A few dressed operators in place of all of T1 and T2: 12 electrons in 8 orbitals of trioxidane with its O2–O3 bond stretched to 2.65 Å

Trioxidane (H₂O₃, SMILES OOO, with its heavy atoms numbered from the left), with its O2–O3 bond stretched from 1.39 to 2.65 Å. Bond lengths in Å: O3–H5 0.97. We keep 12 electrons in 8 atom-centred combinations of RHF/6-31G orbitals, and freeze the other 14. They are 1 = sp(O3→H5), 2 = s(H5), 3 = sp(O3), 4 = p(O2), 5 = p(O1), 6 = p(O3), 7 = p(O2→O3), 8 = p(O3→O2).

H = Σ h_pq E_pq + ½ Σ (pq|rs)(E_pq E_rs − δ_qr E_ps), where E_pq = a_p†a_q + b_p†b_q, and a and b annihilate up and down electrons. Our bounds are for this finite model, defined by these rounded integrals, with h_pq = h_qp, (pq|rs) = (qp|rs) = (rs|pq) and all others zero. Repulsion integrals under 3 were replaced by their mean field. All energies are in millihartree.
h11 = −6076, h22 = −3779, h33 = −5919, h44 = −4172, h55 = −3426, h66 = −5527, h77 = −4236, h88 = −5507, h12 = −392, h13 = −317, h15 = −2, h17 = 3, h18 = −37, h23 = −264, h25 = 4, h27 = −3, h28 = −44, h34 = 3, h36 = −11, h37 = 1, h38 = −116, h45 = −3, h47 = −1, h56 = −2, h57 = −76, h58 = −26, h67 = −1, h78 = 69
(11|11) = 1051, (11|22) = 539, (11|33) = 715, (11|44) = 192, (11|55) = 154, (11|66) = 785, (11|77) = 206, (11|88) = 768, (22|22) = 783, (22|33) = 372, (22|44) = 168, (22|55) = 140, (22|66) = 422, (22|77) = 176, (22|88) = 417, (33|33) = 880, (33|44) = 198, (33|55) = 157, (33|66) = 745, (33|77) = 213, (33|88) = 729, (44|44) = 819, (44|55) = 337, (44|66) = 194, (44|77) = 721, (44|88) = 209, (55|55) = 799, (55|66) = 156, (55|77) = 339, (55|88) = 162, (66|66) = 789, (66|77) = 208, (66|88) = 696, (77|77) = 788, (77|88) = 226, (88|88) = 760
(12|12) = 19, (13|13) = 54, (16|16) = 76, (18|18) = 73, (23|23) = 15, (26|26) = 6, (28|28) = 7, (36|36) = 125, (38|38) = 121, (47|47) = 41, (68|68) = 39, (78|78) = 3
(11|13) = 74, (11|14) = −3, (11|23) = 4, (11|38) = −4, (11|58) = 5, (11|78) = −16, (22|12) = 46, (22|13) = 39, (22|23) = −59, (22|27) = −5, (22|28) = −8, (22|38) = −6, (33|12) = −32, (33|13) = −50, (33|18) = −13, (33|23) = 51, (33|28) = 5, (33|38) = −7, (33|58) = 5, (33|78) = −12, (44|13) = −3, (44|18) = 8, (44|23) = 4, (44|27) = −4, (44|28) = 9, (44|37) = −7, (44|38) = 23, (44|57) = −5, (44|78) = −14, (55|18) = 5, (55|23) = 3, (55|25) = −3, (55|28) = 5, (55|36) = 6, (55|38) = 13, (55|57) = −9, (66|12) = −14, (66|13) = 31, (66|23) = 23, (66|28) = 3, (66|58) = 5, (66|78) = −12, (77|13) = −3, (77|18) = 9, (77|23) = 5, (77|27) = −4, (77|28) = 10, (77|37) = −7, (77|38) = 27, (77|57) = −6, (77|78) = −14, (88|12) = −13, (88|13) = 29, (88|18) = 5, (88|23) = 23, (88|28) = 5, (88|38) = 12, (88|58) = 5, (88|78) = −12
(12|13) = 9, (12|23) = −8, (13|23) = −16, (13|38) = −8, (16|26) = 4, (16|36) = 53, (16|68) = 3, (17|18) = −3, (17|38) = −3, (18|28) = 5, (18|38) = 51, (26|36) = 11, (28|38) = 11, (36|68) = 5, (37|38) = −3, (38|78) = 3

Can we bound the energy E of the lowest singlet to within 0.4 with a few well-chosen sums of cubic operators? The variational 2-RDM (two-electron reduced density matrix) lower bound, or bootstrap, is a semidefinite program. Its unknowns are the one- and two-body moments (expectation values), and it minimizes ⟨H⟩ under conditions that the true state meets. The moments that it finds, the minimizer, need not be those of any state. They can be taken real, and averaged over spin rotations. We start with the sum rules ⟨N⟩ = 12, ⟨E_pq N⟩ = 12⟨E_pq⟩ and ⟨S²⟩ = 0, and with ⟨O†O⟩ ≥ 0 for every O that removes two electrons (the P condition), adds two (Q) or moves one (G). The three-index conditions T1 and T2 are large, so we impose them only on a few chosen operators, such as eigenvectors of their matrices at the current minimizer. Each can give a separate inequality, or a row of a small matrix, which covers their combinations too. At each step we try further conditions, shortlist them by their results, and from that list keep the cheapest that meets the target, or else the cheapest that gains at least three quarters as much as the best.

For orbital 1, say, α1 = a1†a1, β1 = b1†b1, α1′ = 1 − α1, n1 = E11, m1 = 2 − n1, q1 = n1 − 1, and S1 is its spin. A configuration lists the number of electrons in each orbital. The upper bound comes from a trial state, here the lowest singlet eigenvector, at −33985.700. Its main configurations, with their weights rounded down, are 11222211 46.1%, 20222211 35.3%, 02222211 5.9%, 11221221 5.0%, 20221221 3.7%, 02221221 0.66%. Numbers are computed in floating point unless they are called proved. Proved bounds are rounded outwards. Unproved energies and gains can be off by 1 in their last digit, as we round them so that they add up. Working uses the printed numbers, an expectation value given without working uses the unrounded moments, and a 0 may be a small number rounded.

Step 1. P, Q and G give −33988.744, which leaves a gap of 3.044. We show a few of the moments, rounded, in units of 10⁻⁴. We mostly pick ones that differ a lot from the trial state's, or that a test below depends on.
moment | meaning | trial state | minimizer
m6 | holes in p(O3) | 5 | 165
S1·S2 | spin correlation of sp(O3→H5) and s(H5) | −3915 | −3959
S1·S8 | spin correlation of sp(O3→H5) and p(O3→O2) | 238 | 386
S2·S7 | spin correlation of s(H5) and p(O2→O3) | 208 | 354
S6·S7 | spin correlation of p(O3) and p(O2→O3) | 0 | −109
E87 | an electron from p(O2→O3) to p(O3→O2) | 2583 | 2646
E16² | a pair from p(O3) to sp(O3→H5) | −74 | −173
Against the trial state, the minimizer changes the terms of H that move no electrons by −3.26. Among the others, it saves most on moving an electron from p(O2→O3) to p(O3→O2) (−0.92), then a pair from p(O3) to sp(O3→H5) (−0.75), then an electron from sp(O3) to s(H5) (−0.56).

Erdahl's T1 condition is ⟨O†O + OO†⟩ ≥ 0 for any sum O of products of three annihilators. The three-body terms cancel. T2 is like T1, but for products of a creator followed by two annihilators.
We count one eigenvector for each spin multiplet, and mark the quartets with a star. T1's lowest eigenvalues are −43, −33, −26, −12, −11, −11, −4.6, −3.2, −1.8, −0.5, −0.4. T2's lowest eigenvalues are −77, −64, −50, −47, −45*, −44, −42, −41, −39*, −34, −33, −30, −27, −24*. The lowest eigenvector of T2 begins 0.47 a2†a7b2 − 0.28 a2†a7b1 − 0.25 a2†b7a2 − 0.25 a1†a7b2 + 0.22 b2†b7b2. These terms carry 47% of its weight, and on their own give ⟨O†O + OO†⟩ = 382, so the small terms are what makes it negative.

To find the numbered tests, we scan thousands of simple three-index inequalities at the minimizer, and pick a few that it breaks, favouring short ones with a large estimated gain.

(1) This tests the amplitude for moving an electron from sp(O3→H5) to p(O3→O2) with the T1 operators u = a1a2b7, v = a1b2a7 and w = a2b7a8, writing (u,v) for ⟨u†v + vu†⟩.
(u,u) = ⟨α1α2β7 + α1′α2′β7′⟩ = ⟨1 − α1 − α2 − β7 + α1α2 + α1β7 + α2β7⟩ = 10000 − 6679 − 3334 − 5507 + 19 + 3815 + 1707 = 21
(v,v) = ⟨α1β2α7 + α1′β2′α7′⟩ = ⟨1 − α1 − β2 − α7 + α1β2 + α1α7 + β2α7⟩ = 10000 − 6679 − 3334 − 5507 + 2659 + 3566 + 1707 = 2412
(w,w) = ⟨α2β7α8 + α2′β7′α8′⟩ = ⟨1 − α2 − β7 − α8 + α2β7 + α2α8 + β7α8⟩ = 10000 − 3334 − 5507 − 5107 + 1707 + 1589 + 4913 = 4261
(u,v) = ⟨−a2†b7†b2a7⟩ = 236
(u,w) = ⟨−a8†a1 + a8†a1α2 + a8†a1β7⟩ = −(−59) + 70 + 57 = 186
(v,w) = 0
For O = 20u − 2v − w, (O,O) = 400(21) + 4(2412) + 4261 − 80(236) − 40(186) + 4(0) = −4011, which is impossible. The trial state gives 6294. Mixing in 4011/10305 ≈ 39% of the trial state would repair it, so alone it can close at most that much of the gap.

T2′ extends T2 by letting each of its two squares add its own single annihilators, on any of the same orbitals, to O. Three sets in braces give the orbitals for each of O's three factors. Eigenvectors halfway to the trial state are taken at the mean of its moments and the minimizer's.
A condition's cost is its number of Lagrange multipliers: one for an equation or inequality, and r(r + 1)/2 for each spin block with r rows, which makes 6304 for P, Q and G. Its gain is the rise in the bound when we add it and solve again.
To search for good orbitals for a type of condition, we estimate the gains of many choices, solve with up to three of the most promising, and list the best. Other candidates may just take the orbitals of a numbered test. In all we solve with 12 conditions, and list 11.
condition | cost | gain
lowest T1 eigenvector | 1 | 0.112
(1) alone | 1 | 0.105
11 lowest T1 eigenvectors as separate inequalities | 11 | 0.578
12 lowest T2 eigenvectors as separate inequalities | 12 | 0.556
24 lowest T2 eigenvectors as separate inequalities | 24 | 0.627
8 lowest T1 eigenvectors halfway to the trial state as one matrix | 36 | 0.861
12 lowest T2 eigenvectors as one matrix | 58 | 0.870
12 lowest T2 eigenvectors halfway to the trial state as one matrix | 58 | 1.030
11 lowest T1 eigenvectors as one matrix | 66 | 0.755
T2′ on the commutators [H, a_p] | 300 | 0.000
T2 on {1,2}†{1,2}{1,2,7,8} | 355 | 0.937
We keep the 8 lowest T1 eigenvectors halfway to the trial state as one matrix, and the gap falls to 2.183.

Step 2.
moment | meaning | trial state | minimizer
m6 | holes in p(O3) | 5 | 438
q1q8 | excess electrons in sp(O3→H5) times excess electrons in p(O3→O2) | −18 | 92
S2·S8 | spin correlation of s(H5) and p(O3→O2) | −254 | −326
S6·S7 | spin correlation of p(O3) and p(O2→O3) | 0 | −293
E87 | an electron from p(O2→O3) to p(O3→O2) | 2583 | 2586

T1's lowest eigenvalues are −17, −15, −12, −9.7, −8.0, −7.7, −4.8, −1.0. T2's lowest eigenvalues are −40, −37, −36, −32, −27*, −27, −24, −21, −21*, −20, −20, −19*, −19, −17. The lowest eigenvector of T2 begins 0.25 b2†b2b1 − 0.24 a1†a7b1 − 0.24 b1†b2b1 − 0.22 a8†a8b1 − 0.20 b8†b8b1. These terms carry 27% of its weight, and on their own give ⟨O†O + OO†⟩ = 830.

(2) This tests the amplitude for moving an electron from sp(O3→H5) to p(O3→O2) with the T2 operators u = b8†a1a2 and v = b8†a2a8.
(u,u) = ⟨α1α2β8′ + α1′α2′β8⟩ = ⟨β8 + α1α2 − α1β8 − α2β8⟩ = 5242 + 23 − 3384 − 1878 = 3
(v,v) = ⟨α2α8β8′ + α2′α8′β8⟩ = ⟨β8 + α2α8 − α2β8 − α8β8⟩ = 5242 + 1660 − 1878 − 600 = 4424
(u,v) = ⟨−a8†a1α2 + a8†a1β8⟩ = −73 + (−120) = −193
For O = 20u + v, (O,O) = 400(3) + 4424 + 40(−193) = −2096, which is impossible. The trial state gives 3269. So alone it can close at most 2096/5365 ≈ 39% of the gap.

We solve with 11 conditions, and list 10.
condition | cost | gain
lowest T2 eigenvector | 1 | 0.149
(2) alone | 1 | 0.020
8 lowest T1 eigenvectors as separate inequalities | 8 | 0.143
12 lowest T2 eigenvectors as separate inequalities | 12 | 0.278
24 lowest T2 eigenvectors as separate inequalities | 24 | 0.363
7 lowest T1 eigenvectors halfway to the trial state as one matrix | 28 | 0.195
8 lowest T1 eigenvectors as one matrix | 36 | 0.186
12 lowest T2 eigenvectors as one matrix | 51 | 0.492
8 lowest T1 eigenvectors in one matrix with those kept | 136 | 0.284
T1 on {1,2}{1,2,3}{2,3,6,8} | 328 | 0.044
We keep the 12 lowest T2 eigenvectors as one matrix, and the gap falls to 1.691.

Step 3.
moment | meaning | trial state | minimizer
m6 | holes in p(O3) | 5 | 1140
q8 | excess electrons in p(O3→O2) | 62 | 1183
S6·S7 | spin correlation of p(O3) and p(O2→O3) | 0 | −771
E81 | an electron from sp(O3→H5) to p(O3→O2) | −125 | −64
E13E23 | electrons from sp(O3) to sp(O3→H5) and from sp(O3) to s(H5) | 221 | 276

T1's lowest eigenvalues are −20, −14, −9.0, −5.6, −3.1, −2.5, −1.9, −0.9, −0.1. T2's lowest eigenvalues are −37, −32, −28*, −28, −25, −22, −20, −18*, −17, −15, −14*, −12, −11, −10. The lowest eigenvector of T2 begins 0.34 a2†a7b2 − 0.26 a2†a7b1 − 0.25 a1†a7b2 + 0.25 a2†b7a7 − 0.24 a2†b7a2. These terms carry 37% of its weight, and on their own give ⟨O†O + OO†⟩ = 277.

We solve with 11 conditions, and list 10.
condition | cost | gain
9 lowest T1 eigenvectors as separate inequalities | 9 | 0.091
12 lowest T2 eigenvectors as separate inequalities | 12 | 0.247
6 lowest T1 eigenvectors halfway to the trial state as one matrix | 21 | 0.217
9 lowest T1 eigenvectors as one matrix | 45 | 0.211
12 lowest T2 eigenvectors as one matrix | 51 | 0.364
9 lowest T1 eigenvectors in one matrix with those kept | 153 | 0.270
T2 on {1,2,7,8}†{2}{1,8} | 172 | 0.027
24 lowest T2 eigenvectors as one matrix | 192 | 0.628
12 lowest T2 eigenvectors in one matrix with those kept | 192 | 0.442
T2′ on the commutators [H, a_p] | 300 | 0.000
We keep the 24 lowest T2 eigenvectors as one matrix, and the gap falls to 1.063.

Step 4.
moment | meaning | trial state | minimizer
m6 | holes in p(O3) | 5 | 151
q8 | excess electrons in p(O3→O2) | 62 | 216
S6·S7 | spin correlation of p(O3) and p(O2→O3) | 0 | −92
E13 | an electron from sp(O3) to sp(O3→H5) | 116 | 126
E21 | an electron from sp(O3→H5) to s(H5) | 9156 | 9157
Against the trial state, the minimizer changes the terms of H that move no electrons by −0.24. Among the others, it saves most on moving an electron from sp(O3) to sp(O3→H5) (−0.80).

T1's lowest eigenvalues are −15, −4.4, −2.4, −2.1, −0.7. T2's lowest eigenvalues are −19, −14, −14*, −13, −11*, −11, −10, −9.6, −9.1*, −8.9, −8.7, −7.9, −7.7*, −7.3. The lowest eigenvector of T2 begins 0.42 a1†a8b1 − 0.36 a1†b8a1 + 0.29 a1†a8b2 + 0.28 a2†a8b1 − 0.24 a2†b8a2. These terms carry 53% of its weight, and on their own give ⟨O†O + OO†⟩ = 1145.

We solve with 10 conditions, and list 9.
condition | cost | gain
lowest T1 eigenvector | 1 | 0.015
5 lowest T1 eigenvectors as separate inequalities | 5 | 0.078
12 lowest T2 eigenvectors as separate inequalities | 12 | 0.039
5 lowest T1 eigenvectors as one matrix | 15 | 0.087
24 lowest T2 eigenvectors as separate inequalities | 24 | 0.040
12 lowest T2 eigenvectors as one matrix | 51 | 0.062
5 lowest T1 eigenvectors in one matrix with those kept | 91 | 0.129
T2 on {1,2,8}†{8}{1,2,3,8} | 276 | 0.011
12 lowest T2 eigenvectors in one matrix with those kept | 744 | 0.166
We keep the 5 lowest T1 eigenvectors in one matrix with those kept, and the gap falls to 0.934.

Step 5.
moment | meaning | trial state | minimizer
m6 | holes in p(O3) | 5 | 166
q8 | excess electrons in p(O3→O2) | 62 | 234
S6·S7 | spin correlation of p(O3) and p(O2→O3) | 0 | −104
E13 | an electron from sp(O3) to sp(O3→H5) | 116 | 130
E13E23 | electrons from sp(O3) to sp(O3→H5) and from sp(O3) to s(H5) | 221 | 258

T1's lowest eigenvalues are −3.4, −2.6, −2.2, −0.8, −0.7, −0.4. T2's lowest eigenvalues are −9.7, −8.4*, −8.2, −8.1, −7.8, −7.3, −6.9*, −6.9, −6.8*, −6.7, −6.0, −5.5, −5.2, −5.1*. The lowest eigenvector of T2 begins 0.35 a1†a7b2 + 0.34 a2†a7b1 − 0.30 a2†a7b2 + 0.22 a2†a4b2 − 0.19 a1†b7a2. These terms carry 41% of its weight, and on their own give ⟨O†O + OO†⟩ = 289.

condition | cost | gain
2 lowest T1 eigenvectors halfway to the trial state as one matrix | 3 | 0.020
6 lowest T1 eigenvectors as separate inequalities | 6 | 0.018
12 lowest T2 eigenvectors as separate inequalities | 12 | 0.025
6 lowest T1 eigenvectors as one matrix | 21 | 0.025
12 lowest T2 eigenvectors as one matrix | 51 | 0.049
6 lowest T1 eigenvectors in one matrix with those kept | 190 | 0.049
24 lowest T2 eigenvectors as one matrix | 192 | 0.141
12 lowest T2 eigenvectors in one matrix with those kept | 744 | 0.147
We keep the 24 lowest T2 eigenvectors as one matrix, and the gap falls to 0.793.

Step 6.
moment | meaning | trial state | minimizer
m6 | holes in p(O3) | 5 | 225
q8 | excess electrons in p(O3→O2) | 62 | 281
S6·S7 | spin correlation of p(O3) and p(O2→O3) | 0 | −139
E13 | an electron from sp(O3) to sp(O3→H5) | 116 | 120
E83² | a pair from sp(O3) to p(O3→O2) | −24 | −32

T1's lowest eigenvalues are −4.1, −2.7, −2.0, −0.8, −0.7, −0.3. T2's lowest eigenvalues are −10, −9.8, −8.9, −8.8, −8.7*, −7.6, −7.2*, −7.0, −6.6*, −6.3, −6.0, −5.5*, −5.3, −5.0*. The lowest eigenvector of T2 begins 0.32 b2†b2b1 − 0.27 b6†b2b1 + 0.22 a1†a7b2 + 0.22 a2†a7b1 − 0.18 a6†b2a1. These terms carry 30% of its weight, and on their own give ⟨O†O + OO†⟩ = 498.

condition | cost | gain
lowest T1 eigenvector | 1 | 0.009
6 lowest T1 eigenvectors as separate inequalities | 6 | 0.010
12 lowest T2 eigenvectors as separate inequalities | 12 | 0.015
6 lowest T1 eigenvectors as one matrix | 21 | 0.017
24 lowest T2 eigenvectors as separate inequalities | 24 | 0.019
12 lowest T2 eigenvectors as one matrix | 46 | 0.027
6 lowest T1 eigenvectors in one matrix with those kept | 190 | 0.034
12 lowest T2 eigenvectors in one matrix with those kept | 1621 | 0.215
We keep the 12 lowest T2 eigenvectors in one matrix with those kept, and the gap falls to 0.578.

We stop here, at our limit of six steps.

These six additions cost 2183, and fall short of the target. Leaving out each addition in turn would lose 0.000, 0.000, 0.000, 0.075, 0.000 and 0.215. For comparison, P, Q and G would leave 1.680 with all of T1 at a cost of 15792, or 0.020 with all of T2′ at a cost of 164856.

For the conditions that we kept, the Lagrange multipliers write H as a constant plus terms with nonnegative expectation values (a sum-of-squares certificate, too long to print). Rounding them and the trial state, checking in exact arithmetic and rounding the result outwards proves −33986.279 ≤ E ≤ −33985.700.
Evaluating the certificate in the trial state shows where the remaining gap is, rounded so as to add up: 0.003 in P, 0.178 in Q, 0.137 in G, 0.031 in step 4's addition and 0.229 in step 6's addition. The other conditions have under 0.001 each.